Weighted Anderson clusters for the spin-½ Heisenberg diamond chain with bonds between its nodes

Each cell n ∈ ℤ has spins aₙ, bₙ and cₙ of length ½ (ħ = 1), and

H = Σₙ [aₙ·bₙ + aₙ·cₙ + bₙ·aₙ₊₁ + cₙ·aₙ₊₁ + 0.75 bₙ·cₙ + aₙ·aₙ₊₁].

Bound the ground-state energy per cell, e, by sharing each coupling among its copies in a finite cluster, equally and then optimally.

Gaps come from the printed, rounded bounds.

If the translates of K add up to H, then e is at least K's lowest level. All bounds are verified and rounded outwards. On the consecutive sites a₁, b₁, c₁, a₂ (written a₁…a₂), equal shares give

K = a₁·b₁ + a₁·c₁ + b₁·a₂ + c₁·a₂ + (3/4) b₁·c₁ + a₁·a₂.

For total spin 0, with a₁ + b₁ of length 0 or 1, the matrix is [[−3/2, −√3/16], [−√3/16, −11/8]]. The sectors of K begin at −1.5625 for total spin 0 (2 multiplets), −0.5625 for 1 (3) and 1.4375 for 2 (1). So e ≥ −1.5625.

On a₁…b₂, equal shares give

K = (1/2) (a₁·b₁ + a₂·b₂) + a₁·c₁ + b₁·a₂ + c₁·a₂ + (3/4) b₁·c₁ + a₁·a₂.

The sectors of K begin at −(15 + 6√3)/16 ≈ −1.58702 for total spin ½ (5 multiplets), −0.781 for 3/2 (4) and 1.4375 for 5/2 (1). So e ≥ −1.588.

The lowest multiplet has ⟨a₁·b₁⟩ = 0.18 and ⟨a₂·b₂⟩ = −0.25. To first order, moving part of a positive coupling to a copy with a higher mean raises the level. Optimizing and rounding gives

K = 0.75 a₁·b₁ + 0.25 a₂·b₂ + a₁·c₁ + b₁·a₂ + c₁·a₂ + 0.75 b₁·c₁ + a₁·a₂.

The sectors of K begin at −(17 + 2√13)/16 ≈ −1.5132 for total spin ½, −0.664 for 3/2 and 1.4375 for 5/2. So e ≥ −1.514. This cluster's −1.511 in the table below uses the shares before rounding.

Matrix-product states of bond dimension χ give e ≤ −1.037 (χ = 2), −1.102 (χ = 4), −1.1200 (χ = 8) and −1.1202 (χ = 16 to 48). For 14 of the 28 clusters tried, picked by their results, the table has the lower bound with equal shares, that level's total spin, and the bound with optimized shares. A gap is the distance to −1.1202 as a fraction of |e| ≈ 1.1202.

cluster | spins | states | equal shares | total spin | gap | optimized | gap | time
a₁…a₂ | 4 | 16 | −1.5625 | 0 | 39% | −1.5625 | 39% | 0.01 s
a₁…b₂ | 5 | 32 | −1.588 | ½ | 42% | −1.511 | 35% | 0.01 s
a₁…c₂ | 6 | 64 | −1.4375 | 0 | 28% | −1.3125 | 17% | 0.01 s
a₁…a₃ | 7 | 128 | −1.3125 | ½ | 17% | −1.133 | 1.1% | 0.05 s
a₁…b₃ | 8 | 256 | −1.373 | 0 | 23% | −1.133 | 1.1% | 0.2 s
a₁…c₃ | 9 | 512 | −1.311 | ½ | 17% | −1.132 | 1.1% | 0.1 s
a₁…a₄ | 10 | 1024 | −1.268 | 0 | 13% | −1.1285 | 0.74% | 0.2 s
b₁…b₄ | 10 | 1024 | −1.377 | 0 | 23% | −1.132 | 1.1% | 0.3 s
c₁…c₄ | 10 | 1024 | −1.377 | 0 | 23% | −1.132 | 1.1% | 0.3 s
a₁…b₄ | 11 | 2048 | −1.283 | ½ | 15% | −1.1285 | 0.74% | 1 s
b₁…c₄ | 11 | 2048 | −1.163 | degenerate | 3.8% | −1.131 | 0.96% | 0.4 s
a₁…c₄ | 12 | 4096 | −1.251 | 1 | 12% | −1.1285 | 0.74% | 3 s
a₁…a₅ | 13 | 8192 | −1.217 | degenerate | 8.6% | −1.1230 | 0.25% | 4 s
c₁…a₆ | 14 | 16384 | −1.252 | 0 | 12% | −1.1230 | 0.25% | 13 s

So −1.1230 ≤ e ≤ −1.1202. The lower bound comes from the row a₁…a₅, by a separate certificate that is not printed. Optimized, a₁…a₃ already beats the −1.163 of eleven spins with equal shares. The cluster b₁…b₄, which cuts a₁·b₁, a₁·c₁, a₁·a₂ on the left and a₄·c₄, b₄·a₅, b₄·c₄, a₄·a₅ on the right, leaves an optimized gap of 0.0118, which is 1.4 times the 0.0083 of a₁…a₄, which cuts b₀·a₁, c₀·a₁, a₀·a₁ on the left and a₄·b₄, a₄·c₄, a₄·a₅ on the right. On a₁…a₄ optimizing gains 0.1395. With the rest kept equal, reweighting aₙ·bₙ, aₙ·cₙ, bₙ·aₙ₊₁, cₙ·aₙ₊₁ and aₙ·aₙ₊₁ alone recovers 98% of the unrounded gain; bₙ·cₙ alone, 18% (separate gains need not add up).

On a₁…a₅, the rounded shares below, listed from left to right, prove e ≥ −1.1262. This cluster's −1.1230 in the table above uses the shares before rounding. At the optimum, some state of the lowest level gives all copies of a term one mean. The means are uncertified.

term | copies' means at equal shares (averaged over several lowest states) | new shares | common mean at the optimum | trial state
aₙ·bₙ | −0.50, −0.17, −0.23, −0.39 | 0.06, 0.32, 0.41, 0.21 | −0.227 | −0.228
aₙ·cₙ | −0.50, −0.17, −0.23, −0.39 | 0.06, 0.33, 0.4, 0.21 | −0.227 | −0.228
bₙ·aₙ₊₁ | −0.39, −0.23, −0.17, −0.50 | 0.21, 0.4, 0.33, 0.06 | −0.227 | −0.228
cₙ·aₙ₊₁ | −0.39, −0.23, −0.17, −0.50 | 0.21, 0.4, 0.33, 0.06 | −0.227 | −0.228
bₙ·cₙ | 0.25, −0.25, −0.25, 0.25 | 0.08, 0.29, 0.3, 0.08 | −0.250 | −0.250
aₙ·aₙ₊₁ | 0.20, −0.05, −0.05, 0.20 | 0.16, 0.34, 0.34, 0.16 | −0.027 | −0.020

Periodic rings have the uncertified energies per cell −1.1039 for 3 cells (above [−1.1230, −1.1202]), −1.1284 for 4 (below) and −1.1107 for 5 (above).

With coupling J on aₙ·bₙ, aₙ·cₙ, bₙ·aₙ₊₁, cₙ·aₙ₊₁ and aₙ·aₙ₊₁, the cluster a₁…b₂ has these rounded best shares. The upper bounds use χ ≤ 16.

J | equal-share bound | shares of aₙ·bₙ | e ≥ | e ≤
0.25 | −0.770 | 0.25, 0 | −0.75 | −0.673
0.5 | −0.996 | 0.5, 0 | −0.9375 | −0.783
1.5 | −2.338 | 1, 0.5 | −2.305 | −1.752
2 | −3.127 | 1.25, 0.75 | −3.108 | −2.399